Bounds from concavity in the Hubbard model on the chain at n = 1

Spin-½ electrons move on an infinite one-dimensional lattice. The bonds are j–(j+1). Each site has two bonds.

  H = −Σ_bonds t T_ij + Σ_sites (U/2) q_i²,

with T_ij = Σ_σ (c†_iσ c_jσ + h.c.) and q_i = n_i − 1. Here t = 1 and U = 4. There is n = 1 electron per site, and e is the ground-state energy per site. What do energy bounds at other values of U prove about w = ⟨∂H/∂U⟩ per site, in any ground state at U = 4?

Bounds on e and w are rounded outwards (lower ones down, upper ones up). Gaps come from the printed numbers.

Here w = 0.5⟨q_i²⟩, averaged over equivalent terms. The ground state at U = 4 is a trial state at any other U, so e(U) ≤ e(4) + (U − 4)w. A lower bound at a larger U therefore limits w from below, and one at a smaller U from above.

Lower bounds come from Anderson's argument. In a symmetry-averaged state equivalent terms have equal means, so one cell of H has the same mean as any cluster operator h with the same total coefficient for each type of term. That mean is at least the lowest level of h over all particle numbers. The coefficients are optimized on the sites 0 1 2 3, and then on 0 1 2 3 4 5 6 7, there with T_ij and S_i·S_j allowed on further pairs (S_i the spin at i), in 6 s a point. Upper bounds are from matrix-product states of bond dimension up to 56. The gap between the two is given relative to the energy that the upper bound gains over uncorrelated sites, filled at random so as to minimize just the on-site terms. These have energy 0.

At U = 4, with sites numbered from 1 as listed, the coefficients on four sites round to
  h = −0.5(T_12 + T_34)/2 − 0.5 T_23 + 0.18(q_1² + q_4²)/2 + 1.82(q_2² + q_3²)/2.
With 0, 1, 2, … electrons the lowest levels are about 2.00, 0.54, −0.40, −0.56, −0.680, −0.56, −0.40, 0.54, 2.00. The proved minimum gives e ≥ −0.6802.

At U = 8, the coefficients on four sites round to
  h = −0.5(T_12 + T_34)/2 − 0.5 T_23 + 0.18(q_1² + q_4²)/2 + 3.82(q_2² + q_3²)/2.
The levels are about 4.00, 1.56, −0.14, −0.27, −0.376, −0.27, −0.14, 1.56, 4.00. The proved minimum gives e ≥ −0.3761.

The table's other lower bounds, including all those on 8 sites, come from separate certificates that are not shown. Unless stated otherwise, what follows uses the better lower bound in each row.
U | lower bound, 4 sites | lower bound, 8 sites | upper bound | gap
0 | −1.4143 | −1.3066 | – | –
1 | −1.1809 | −1.0736 | – | –
2 | −0.9809 | −0.8756 | −0.8441 | 3.7%
3 | −0.8145 | −0.7150 | – | –
4 | −0.6802 | −0.5916 | −0.5736 | 3.1%
6 | −0.4916 | −0.4299 | – | –
8 | −0.3761 | −0.3344 | −0.3275 | 2.1%
12 | −0.2519 | −0.2296 | – | –
16 | −0.1886 | −0.1741 | – | –

The chords from U = 4 are:
  to 0: w ≤ (−0.5736 + 1.3066)/4 ≤ 0.184
  to 1: w ≤ (−0.5736 + 1.0736)/3 ≤ 0.167
  to 2: w ≤ (−0.5736 + 0.8756)/2 ≤ 0.151
  to 3: w ≤ (−0.5736 + 0.7150) ≤ 0.142
  to 6: w ≥ (−0.4299 + 0.5736)/2 ≥ 0.071
  to 8: w ≥ (−0.3344 + 0.5736)/4 ≥ 0.059
  to 12: w ≥ (−0.2296 + 0.5736)/8 ≥ 0.043
  to 16: w ≥ (−0.1741 + 0.5736)/12 ≥ 0.033
So 0.071 ≤ w ≤ 0.142, from U = 6 and 3. The trial state has 0.100 (uncertified). With four sites the range is 0.049 to 0.203.

At U = 2 the best chords go to 3 and 1: w ≥ (−0.7150 + 0.8441) ≥ 0.129 and w ≤ (−0.8441 + 1.0736) ≤ 0.230, against 0.175 in the trial state.
At U = 8 the best chords go to 12 and 6: w ≥ (−0.2296 + 0.3275)/4 ≥ 0.024 and w ≤ (−0.3275 + 0.4299)/2 ≤ 0.052, against 0.037 in the trial state.
Thus w falls by at least 0.077 from U = 2 to 8. Concavity also fills in the table: e(5) is at least the average of −0.5916 and −0.4299, so at least −0.5108, and at most −0.5736 + 1 × (0.142) ≤ −0.4316.